The one-dimensional soft-Coulomb model of [Li–He]⁺

Four electrons on a continuous line repel by w(r) = 1/√(r² + 1), in atomic units. Fixed nuclei of charges 3 and 2 at x = −0.5 and 0.5 attract each with v(x) = −3/√((x + 0.5)² + 1) − 2/√((x − 0.5)² + 1). E is the lowest singlet, and E′ the second singlet. Nuclear repulsion is not included.

Bounds, including those on v, orbital energies and Onsager's cost, are rounded outwards (lower ones down, upper ones up). Gaps and the percentage recovered come from the printed numbers.

Cutting the line at ±16 with Neumann conditions can only lower E, and v ≥ −0.315 outside. With one, two, three or four electrons out there, their repulsion dropped and the rest bounded as below, the energy is at least −8.411 − 0.315 = −8.726, −6.917 − 2 × 0.315 = −7.547, −3.857 − 3 × 0.315 = −4.802 or −4 × 0.315 = −1.260. So a lower bound for |x| < 16 holds on the whole line, up to −8.726.

At the nuclei, v(−0.5) = −3 − 2/√2 = −4.414 and v(0.5) = −3/√2 − 2 = −4.121. Inside the cuts, orbitals 1 to 6 have energies of at least −3.857, −2.693, −1.867, −1.350, −1.009, −0.781. Dropping w gives E ≥ −2 × 3.857 − 2 × 2.693 = −13.100.

Onsager: w is positive definite, so the four electrons with countercharges 1.7 and 1.4 at −0.5 and 0.5 have energy ≥ 0, self-terms included. In place of their repulsion, v becomes −1.3/√((x + 0.5)² + 1) − 0.6/√((x − 0.5)² + 1), at a cost of ½(4 + 1.7² + 1.4²)w(0) + 2.38w(1) ≤ 6.108. The new levels inside the cuts give E ≥ −2 × 1.343 − 2 × 0.735 − 6.108 = −10.264, recovering 75% of w's effect (about 3.78).

A preliminary trial state gives E ≤ −9.32. Bazley's inequality w ≥ P[P(w + c)⁻¹P]⁻¹P − c holds for any projection P and shift c > 0. If P keeps the orbital products with energy under the cutoff −9.32 + 6c, all others stay at or above −9.32, and a finite matrix gives the bound. Projected singly, the pairs in the orbitals (1,1,2,2), even or odd under exchange, would trade means for harmonic means:
pair | number | ⟨w⟩ | 1/⟨1/(w + 0.1)⟩ − 0.1
(1,1) even | 1 | 0.809 | 0.770
(1,2) odd | 3 | 0.675 − 0.098 ≈ 0.577 | 0.538
(1,2) even | 1 | 0.675 + 0.098 ≈ 0.773 | 0.723
(2,2) even | 1 | 0.639 | 0.551
First order is about −13.100 + 0.809 + 3 × 0.577 + 0.773 + 0.639 ≈ −9.148. The cutoff −8.72 keeps 113 singlets and gives −9.342. The best trial state's main configurations in the first eight orbitals have these uncertified weights.
orbitals | energy | in that matrix's lowest state | in the best trial state
(1,1,2,2) | −2 × 3.857 − 2 × 2.693 = −13.100 | 0.8574 | 0.8518
(1,1,2,4) | −2 × 3.857 − 2.693 − 1.350 = −11.757 | 0.1079 | 0.1113
(1,2,2,3) | −3.857 − 2 × 2.693 − 1.867 = −11.110 | 0.0210 | 0.0221
(1,1,3,3) | −2 × 3.857 − 2 × 1.867 = −11.448 | 0.0114 | 0.0117
(1,1,4,4) | −2 × 3.857 − 2 × 1.350 = −10.414 | 0.0009 | 0.0010
(1,1,2,6) | −2 × 3.857 − 2.693 − 0.781 = −11.188 | 0.0004 | 0.0005
(1,2,3,4) | −3.857 − 2.693 − 1.867 − 1.350 = −9.767 | 0.0003 | 0.0004
all others | – | 0.0007 | 0.0012

Rayleigh–Ritz with walls at ±16 gives upper bounds, and gaps are relative to w's effect, 3.78.
c | cutoff | Neumann states | lower | upper | gap | time
0.1 | −8.72 | 113 | −9.342 | −9.323 | 0.50% | 0.17 s
0.3 | −7.52 | 338 | −9.3314 | −9.3242 | 0.19% | 0.39 s
0.5 | −6.32 | 855 | −9.3279 | −9.3247 | 0.085% | 1.2 s
At the fixed cutoff −7.52, c = 0.015 gives −9.3358, c = 0.15 gives −9.3331, c = 0.3 gives −9.3314 and c = 0.33 gives only the omitted states' −7.52 − 6 × 0.33 = −9.5. Altogether −9.3279 ≤ E ≤ −9.3247.

The same method encloses the other state.
state | bound without w (inside the cuts) | main orbitals and weight | lower | upper | minus E
second singlet | −12.274 | (1,1,2,3), 52% | −8.8120 | −8.8090 | [0.5127, 0.5189]

Moving the two nuclei gives:
distance | nuclear repulsion | that plus E | E′ − E
0.5 | 6w(0.5) = 5.3666 | [−4.2190, −4.2110] | [0.4832, 0.4986]
1 | 6w(1) = 4.24264 | [−5.0853, −5.0820] | [0.5127, 0.5189]
1.5 | 6w(1.5) = 3.3282 | [−5.6654, −5.6592] | [0.5370, 0.5489]
2.5 | 6w(2.5) = 2.2283 | [−6.0865, −6.0815] | [0.5477, 0.5599]
The total falls at each step outwards.